One electron on the bare nuclei of C₂H₇FSi (SMILES CC(F)[SiH3])

The 11 nuclei of C₂H₇FSi are fixed by this idealized Z-matrix, in bohr and degrees:
C1
C2 C1 2.85
F3 C2 2.6 C1 107
Si4 C2 3.5 C1 116 F3 120
H5 C1 2.05 C2 111 F3 −60
H6 C1 2.05 C2 112 F3 180
H7 C1 2.05 C2 110 F3 60
H8 C2 2.05 C1 109 H5 −175
H9 Si4 2.8 C2 112 C1 180
H10 Si4 2.8 C2 112 C1 −60
H11 Si4 2.8 C2 110 C1 60
One nonrelativistic electron in ℝ³ has H = −½Δ − Σ Zᵢ/rᵢ in atomic units. We enclose the deepest levels of this ion, C₂H₇FSi⁴¹⁺.

Bounds are rounded outwards (lower ones down, upper ones up). Percentages come from the printed numbers.

Near a nucleus Z, the other 10 attract by Φ + U₁ + U₂ + …, where the multipole Uₗ has the angular mean square (Mₗrˡ)²/(2l+1), so M₁ is the field. Its 1s level should be near e = −Z²/2 − Φ. Distances are shown rounded, but all sums use them unrounded.
F3: Φ = 6/4.38 + 6/2.6 + 14/4.95 + 1/4.90 + 1/6.20 + 1/4.87 + 1/3.74 + 1/5.91 + 1/5.90 + 1/7.32 ≈ 7.818, so e ≈ −48.318. The fields, 0.89 from C2, 0.57 from Si4, 0.31 from C1, 0.071 from H8 and 6 more, combine to M₁ = 1.76; M₂ = 0.430 and M₃ = 0.131.
Si4: Φ = 6/5.40 + 6/3.5 + 9/4.95 + 1/5.81 + 1/5.84 + 1/7.18 + 1/4.63 + 3×1/2.8 ≈ 6.415, so e ≈ −104.415. The fields, 0.49 from C2, 0.37 from F3, 0.21 from C1, 0.13 from H9 and 6 more, combine to M₁ = 0.965; M₂ = 0.188 and M₃ = 0.076.

Cutting space into disjoint balls and their exterior, with Neumann conditions, lowers every level. For a nucleus alone in a ball of radius d, the slopes of hydrogen's regular s and p solutions at Zd give floors, in units of Z²: Si (d = 1) has its first two levels above −0.501×196 and −0.127×196; F (d = 1.2) has its first two levels above −0.501×81 and −0.136×81; C (d = 0.7) has no level under −0.522×36; H (d = 0.6) has no level under −2.557. In C2's ball the others attract by at most Σ Z/(distance − 0.7) ≈ 6/2.15 + 9/1.9 + 14/2.8 + 1/3.36 + 1/3.39 + 1/3.34 + 1/1.35 + 2×1/4.54 + 1/4.48, which rounds up to 14.9. The exterior's potential is harmonic, so it is lowest on some ball's surface. For each ball, here are that attraction, the floors under its first two levels, and the floor under the potential on its surface.
ball | others | first | second | surface
C1 | 11.3 | −30.1 | – | −19.9
C2 | 14.9 | −33.7 | – | −23.5
F3 | 11.7 | −52.3 | −22.8 | −19.2
Si4 | 8.6 | −106.8 | −33.5 | −22.6
H8 (the worst H) | 13.5 | −16.1 | – | −15.2
So at most 2 levels lie under ρ = −33.7, set by C2's first level, and the ground energy is at least −106.8, against −882 for the united atom. The balls tried give no ρ a full hartree above the 1s levels of C, so those aren't enclosed.

With that count, Temple's lower bound lies about σ²/(−33.7 − e) under the energy of a trial function with variance σ². A plain 1s has σ² ≈ M₁²/Z² + 9M₂²/2Z⁴ + 45M₃²/Z⁶. The factor 1 + Σ Uₗ(1/(lZ²) + r/((l+1)Z)), over l ≤ L, cancels those multipoles and gains about 9M₁²/4Z⁴ + 15M₂²/2Z⁶ + 525M₃²/8Z⁸.
F3: σ² ≈ 1.76²/81 + 0.430²/1458 + 0.131²/11810 ≈ 0.038, and with every remainder bounded it is at most 0.039, costing 0.039/14.6 = 0.0027. Polarizing gains 0.0011 + 2.6×10⁻⁶ + 2.6×10⁻⁸, and leaves σ² ≤ 0.00018, 1.1×10⁻⁵, 8.5×10⁻⁶ for L = 1, 2, 3.
Si4: σ² ≈ 0.965²/196 + 0.188²/8537 + 0.076²/167323 ≈ 0.0048, and with every remainder bounded it is at most 0.0048, costing 0.0048/70.7 = 6.8×10⁻⁵. Polarizing gains 5.5×10⁻⁵ + 3.5×10⁻⁸ + 2.6×10⁻¹⁰, and leaves σ² ≤ 4.6×10⁻⁶, 5.9×10⁻⁸, 2.2×10⁻⁸ for L = 1, 2, 3.

Lehmann's method treats the 2 functions together: if (H−λ)(H−ρ) is negative on the span of m of them, m levels lie between λ and ρ. Terms between sites are bounded by Cauchy–Schwarz. This and Ritz's upper bounds take 0.2 s of interval arithmetic. The table has each level's enclosure without polarization, its widths before rounding as L grows, and the best enclosure.
level | near | L=0 | widths at L=1, 2, 3 | best | width/Φ
1 | Si4 | [−104.414869, −104.414801] | 6×10⁻⁸, 8×10⁻¹⁰, 3×10⁻¹⁰ | [−104.414855609, −104.414855608] | 2×10⁻⁸%
2 | F3 | [−48.3209, −48.3182] | 1×10⁻⁵, 6×10⁻⁷, 5×10⁻⁷ | [−48.3193240, −48.3193234] | 8×10⁻⁶%

To more digits F3's e is in [−48.3182592, −48.3182591], so level 2 lies between 0.00106 and 0.00107 below it. The balls' −106.8 was 2.3% too low.